Second-order bounds on the double occupancy of C5 in 2-fluorofuran

2-Fluorofuran, C₄H₃FO, is the planar ring O–C(F)–CH–CH–CH, numbered 1 to 5 in that order, with F6 on C2. The ring atoms lie on a circle in the yz plane, with z pointing from its centre to O1 and numbers increasing from +z towards +y, and outside bonds are radial. It has O1–C2 = 1.32, C2–C3 = 1.37, C3–C4 = 1.44, C4–C5 = 1.37, C5–O1 = 1.36, C2–F6 = 1.31 and C–H = 1.09 Å. Ĥ is the Coulomb Hamiltonian of 8 π electrons (36 more are frozen) in 6 orbitals: π₁² π₂² π₃² π₄² of Hartree–Fock (RHF) in cc-pVDZ, and the 2 virtual π combinations closest to the STO-3G space. Its rounded integrals define a finite-basis problem, not the continuum one. Energies are in Eh, with totals counted from E(RHF) = −327.485 Eh. The Fock levels are π₁ −0.738 (69% on F6), π₂ −0.643 (55% on O1), π₃ −0.404 (37% on C4), π₄ −0.320 (36% on C5), π₅ 0.245 (33% on C2) and π₆ 0.340. Percentages are uncertified weights of orbitals on atoms and, below, of vectors in excitations i → a of the RHF determinant (only the largest are listed).

ψ is the lowest of 105 ¹A′ states (in Cs), and A is the double occupancy of C5, n↑n↓ in its atomic π orbital. Operators are projected on these states. Atomic orbitals are the valence STO-3G functions, projected on the active orbitals and Löwdin-orthogonalized. Enclose ⟨A⟩ in ψ with a width quadratic in the error of the trial states φ: the normalized Møller–Plesset wavefunctions through a given order. A sharp floor under the second level may be used. Bounds are rounded outwards. Widths are taken from the printed bounds; other table entries, intermediate steps and diagnostics use unrounded values.

As exceptions, shares of the width and ratios quoted in the text come from the printed numbers. The bound s on the sine of φ's angle to ψ is rounded up.

On the ¹A′ states, verified factorizations give A₋ = 0 ≤ A ≤ A₊ = 1. The second ¹A′ level (39% π₃ → π₅), rounded down, is β = 0.271. A verified Cholesky factorization of Ĥ − β plus a rank-one term proves that only ψ lies below it (this step needs the whole matrix, and is not timed below). Let E and a be the means in φ, r = (Ĥ − E)φ, σ = ‖r‖ and f = (A − a)φ. By Temple and Eckart, the sine of φ's angle to ψ is at most s = σ/√(σ² + (β − E)²).

For x ⊥ φ, subtracting [Ĥ, |x⟩⟨φ| − |φ⟩⟨x|] from A leaves ⟨A⟩ unchanged since ψ is an eigenstate (the hypervirial theorem). In φ, the mean becomes a′ = a − 2⟨r, x⟩ and the spread ρ = ‖f − Kx‖, where K is Ĥ − E projected off φ. Splitting ψ along and across φ then puts ⟨A⟩ between a′ ∓ 2sρ + s²(A∓ − a′ ∓ 2σ‖x‖), and solving Kx ≈ f removes the term linear in s.

Order 4 has E = −0.0491 and σ = 0.009819, so s = 0.009819/√(0.009819² + 0.3201²) ≈ 0.0307. It has a = 0.24161, ‖f‖ = 0.4281 and ⟨r, f⟩ = 0.00106. On f, K has mean 0.57817 and root mean square 0.61075, so the best multiple is x = (0.57817/0.61075²) f = 1.55 f, with ρ = 0.4281×√(1 − (0.57817/0.61075)²) ≈ 0.138. With x minimizing ρ among m vectors f, Kf, …:
m | ms | ρ | ‖x‖ | a′ | 2sρ | lower | upper
0 | – | 0.428 | 0 | 0.24161 | 0.0262 | 0.215 | 0.269
1 | 0.8 | 0.138 | 0.663 | 0.23833 | 0.00846 | 0.229 | 0.248
2 | 3 | 0.0621 | 0.784 | 0.23797 | 0.00381 | 0.2339 | 0.2426
4 | 5 | 0.0153 | 0.839 | 0.23788 | 0.000938 | 0.2367 | 0.2396
8 | 7 | 0.00107 | 0.846 | 0.23784 | 6.57×10⁻⁵ | 0.2375 | 0.2387
16 | 10 | 8.36×10⁻⁶ | 0.847 | 0.23784 | 5.13×10⁻⁷ | 0.23759 | 0.23858

At m = 8 the bounds are 0.23784 − 6.57×10⁻⁵ − 0.000940×(0.238 + 0.017) and 0.23784 + 6.57×10⁻⁵ + 0.000940×(0.762 + 0.017). The two terms in ρ are then 11% of the width, against 97% at m = 0. The last x is 46% π₄ → π₅, 16% π₄ → π₆ and 9.9% π₂ → π₅, and its largest contributions to a′ − a are −0.0011 (π₄² → π₅²), −0.00094 (π₃ π₄ → π₅ π₆) and −0.00062 (π₄ → π₅).

Diagonalization gives 0.2378262, from which these errors are counted. Each row uses the first m within 15% of its best width (before clipping to A's range), and the last column divides its width by 0.0775, the distance from RHF's 0.3153 to the uncertified true 0.2378 (A₋ or A₊ marks a bound no better than that):
φ | dimension | σ | s | error of a | of the last a′ | width at m = 0 | m used | lower | upper | relative width
RHF | 1 | 0.203 | 0.600 | 0.077 | −0.0086 | 1.0 | 4 | A₋ | 0.70 | 9.0
order 1 | 45 | 0.0825 | 0.257 | 0.038 | −0.00089 | 0.54 | 8 | 0.210 | 0.298 | 1.1
order 2 | 105 | 0.0392 | 0.123 | 0.018 | −8.9×10⁻⁵ | 0.24 | 8 | 0.232 | 0.251 | 0.25
order 3 | 105 | 0.0196 | 0.0613 | 0.0086 | 1.3×10⁻⁵ | 0.12 | 8 | 0.2366 | 0.2410 | 0.057
order 4 | 105 | 0.00982 | 0.0307 | 0.0038 | 1.2×10⁻⁵ | 0.054 | 8 | 0.2375 | 0.2387 | 0.015
order 6 | 105 | 0.00233 | 0.00729 | 0.00056 | 1.4×10⁻⁶ | 0.013 | 16 | 0.237814 | 0.237869 | 0.00071
order 8 | 105 | 0.000487 | 0.00152 | 2.8×10⁻⁵ | 7.3×10⁻⁸ | 0.0027 | 16 | 0.2378257 | 0.2378281 | 3.1×10⁻⁵

From order 1 to order 8, s falls 170-fold, the plain width 200-fold and the corrected one 37000-fold. The RHF value, 0.3152889995, is first excluded by order 1, and order 8 proves that correlation in this space lowers ⟨A⟩ by 0.0774608 to 0.0774633.